Conserved strings in an Ising model with transverse fields on some sites on a graph of six sites and seven bonds

Each site has a spin ½ with Pauli matrices X, Y, Z, and a string is a product of these. Find the lowest eigenvalue E₀, and the next, of
  (a) H = Z₁Z₂ + 3Z₂Z₃ + 3Z₃Z₄ + 3Z₃Z₅ + Z₄Z₅ + 2Z₄Z₆ + 2Z₅Z₆ − 4X₆
  (b) H = Z₁Z₂ + Z₂Z₃ + Z₃Z₄ + Z₃Z₅ + Z₄Z₅ + Z₄Z₆ + Z₅Z₆ − 4X₆
  (c) H = Z₁Z₂ + Z₂Z₃ + Z₃Z₄ + 2Z₃Z₅ + Z₄Z₅ + Z₄Z₆ + Z₅Z₆ − 2X₁ − 2X₅

Lower bounds are rounded down. Percentages come from the rounded numbers as printed.

(a) A sum Σ aP of mutually anticommuting strings squares to Σ a², so it is at least −√(Σ a²). Splitting the terms into such groups,
  −4X₆ + 2Z₄Z₆ ≥ −√(16 + 4) = −2√5
  Z₁Z₂ + 3Z₂Z₃ + 3Z₃Z₄ + 3Z₃Z₅ + Z₄Z₅ + 2Z₅Z₆ ≥ −13 (term by term)
and E₀ ≥ −13 − 2√5 ≥ −17.4722.

The independent strings q₁ = Z₁Z₂, q₂ = Z₂Z₃, q₃ = Z₃Z₄ and q₄ = Z₃Z₅ commute with each other and with every term, so each can be set to ±1. Since Z₅Z₆ = q₃q₄·Z₄Z₆, Z₁Z₂ = q₁, Z₂Z₃ = q₂, Z₃Z₄ = q₃, Z₃Z₅ = q₄, Z₄Z₅ = q₃q₄,
  H = q₁ + 3q₂ + 3q₃ + 3q₄ + q₃q₄ + (2 + 2q₃q₄)Z₄Z₆ − 4X₆.
Here Z₄Z₆ and X₆ anticommute. In a sector their sum is traceless, and gives a square root with either sign.

Each row is a sector. Its lowest level is the constant, if any, minus the length of each vector of coefficients.
q₁ q₂ q₃ q₄ | constant | coefficients of Z₄Z₆, X₆ | lowest level
+ + + + | 11 | (4, −4) | 11 − 4√2 ≈ 5.343
+ + + − | 3 | (0, −4) | −1
+ + − + | 3 | (0, −4) | −1
+ + − − | −1 | (4, −4) | −1 − 4√2 ≈ −6.657
+ − + + | 5 | (4, −4) | 5 − 4√2 ≈ −0.657
+ − + − | −3 | (0, −4) | −7
+ − − + | −3 | (0, −4) | −7
+ − − − | −7 | (4, −4) | −7 − 4√2 ≈ −12.657
− + + + | 9 | (4, −4) | 9 − 4√2 ≈ 3.343
− + + − | 1 | (0, −4) | −3
− + − + | 1 | (0, −4) | −3
− + − − | −3 | (4, −4) | −3 − 4√2 ≈ −8.657
− − + + | 3 | (4, −4) | 3 − 4√2 ≈ −2.657
− − + − | −5 | (0, −4) | −9
− − − + | −5 | (0, −4) | −9
− − − − | −9 | (4, −4) | −9 − 4√2 ≈ −14.657

Each choice of the q's and of the roots' signs holds two states. So E₀ = −9 − 4√2 ≈ −14.6569, with two states. The next level is −7 − 4√2, and the gap is 2. The first bound was 19% too low.

(b) Grouping the terms,
  −4X₆ + Z₄Z₆ ≥ −√(16 + 1) = −√17
  Z₁Z₂ + Z₂Z₃ + Z₃Z₄ + Z₃Z₅ + Z₄Z₅ + Z₅Z₆ ≥ −6 (term by term)
and E₀ ≥ −6 − √17 ≥ −10.1232.

As before,
  H = q₁ + q₂ + q₃ + q₄ + q₃q₄ + (1 + q₃q₄)Z₄Z₆ − 4X₆.

q₁ q₂ q₃ q₄ | constant | coefficients of Z₄Z₆, X₆ | lowest level
+ + + + | 5 | (2, −4) | 5 − 2√5 ≈ 0.528
+ + + − | 1 | (0, −4) | −3
+ + − + | 1 | (0, −4) | −3
+ + − − | 1 | (2, −4) | 1 − 2√5 ≈ −3.472
+ − + + | 3 | (2, −4) | 3 − 2√5 ≈ −1.472
+ − + − | −1 | (0, −4) | −5
+ − − + | −1 | (0, −4) | −5
+ − − − | −1 | (2, −4) | −1 − 2√5 ≈ −5.472
− + + + | 3 | (2, −4) | 3 − 2√5 ≈ −1.472
− + + − | −1 | (0, −4) | −5
− + − + | −1 | (0, −4) | −5
− + − − | −1 | (2, −4) | −1 − 2√5 ≈ −5.472
− − + + | 1 | (2, −4) | 1 − 2√5 ≈ −3.472
− − + − | −3 | (0, −4) | −7
− − − + | −3 | (0, −4) | −7
− − − − | −3 | (2, −4) | −3 − 2√5 ≈ −7.472

Each choice of the q's and of the roots' signs holds two states. So E₀ = −3 − 2√5 ≈ −7.4721, with two states. The next level is −7, and the gap is −4 + 2√5 ≈ 0.4721. The first bound was 35% too low.

(c) Grouping the terms,
  −2X₁ + Z₁Z₂ ≥ −√(4 + 1) = −√5
  −2X₅ + 2Z₃Z₅ ≥ −√(4 + 4) = −2√2
  Z₂Z₃ + Z₃Z₄ + Z₄Z₅ + Z₄Z₆ + Z₅Z₆ ≥ −5 (term by term)
and E₀ ≥ −5 − 2√2 − √5 ≥ −10.0645.

The independent strings q₁ = Z₂Z₃, q₂ = Z₃Z₄ and q₃ = Z₃Z₆ commute with each other and with every term, so each can be set to ±1. Since Z₄Z₅ = q₂·Z₃Z₅, Z₅Z₆ = q₃·Z₃Z₅, Z₂Z₃ = q₁, Z₃Z₄ = q₂, Z₄Z₆ = q₂q₃,
  H = q₁ + q₂ + q₂q₃ + Z₁Z₂ − 2X₁ + (2 + q₂ + q₃)Z₃Z₅ − 2X₅.
Here Z₁Z₂ and X₁ anticommute, and Z₃Z₅ and X₅ anticommute, while the two groups commute. In a sector both groups and their product are traceless, so each gives a square root with either sign.

q₁ q₂ q₃ | constant | coefficients of Z₁Z₂, X₁ | coefficients of Z₃Z₅, X₅ | lowest level
+ + + | 3 | (1, −2) | (4, −2) | 3 − 3√5 ≈ −3.708
+ + − | 1 | (1, −2) | (2, −2) | 1 − 2√2 − √5 ≈ −4.064
+ − + | −1 | (1, −2) | (2, −2) | −1 − 2√2 − √5 ≈ −6.064
+ − − | 1 | (1, −2) | (0, −2) | −1 − √5 ≈ −3.236
− + + | 1 | (1, −2) | (4, −2) | 1 − 3√5 ≈ −5.708
− + − | −1 | (1, −2) | (2, −2) | −1 − 2√2 − √5 ≈ −6.064
− − + | −3 | (1, −2) | (2, −2) | −3 − 2√2 − √5 ≈ −8.064
− − − | −1 | (1, −2) | (0, −2) | −3 − √5 ≈ −5.236

Each choice of the q's and of the roots' signs holds two states. So E₀ = −3 − 2√2 − √5 ≈ −8.0645, with two states. The next level is −1 − 2√2 − √5, and the gap is 2. The first bound was 25% too low.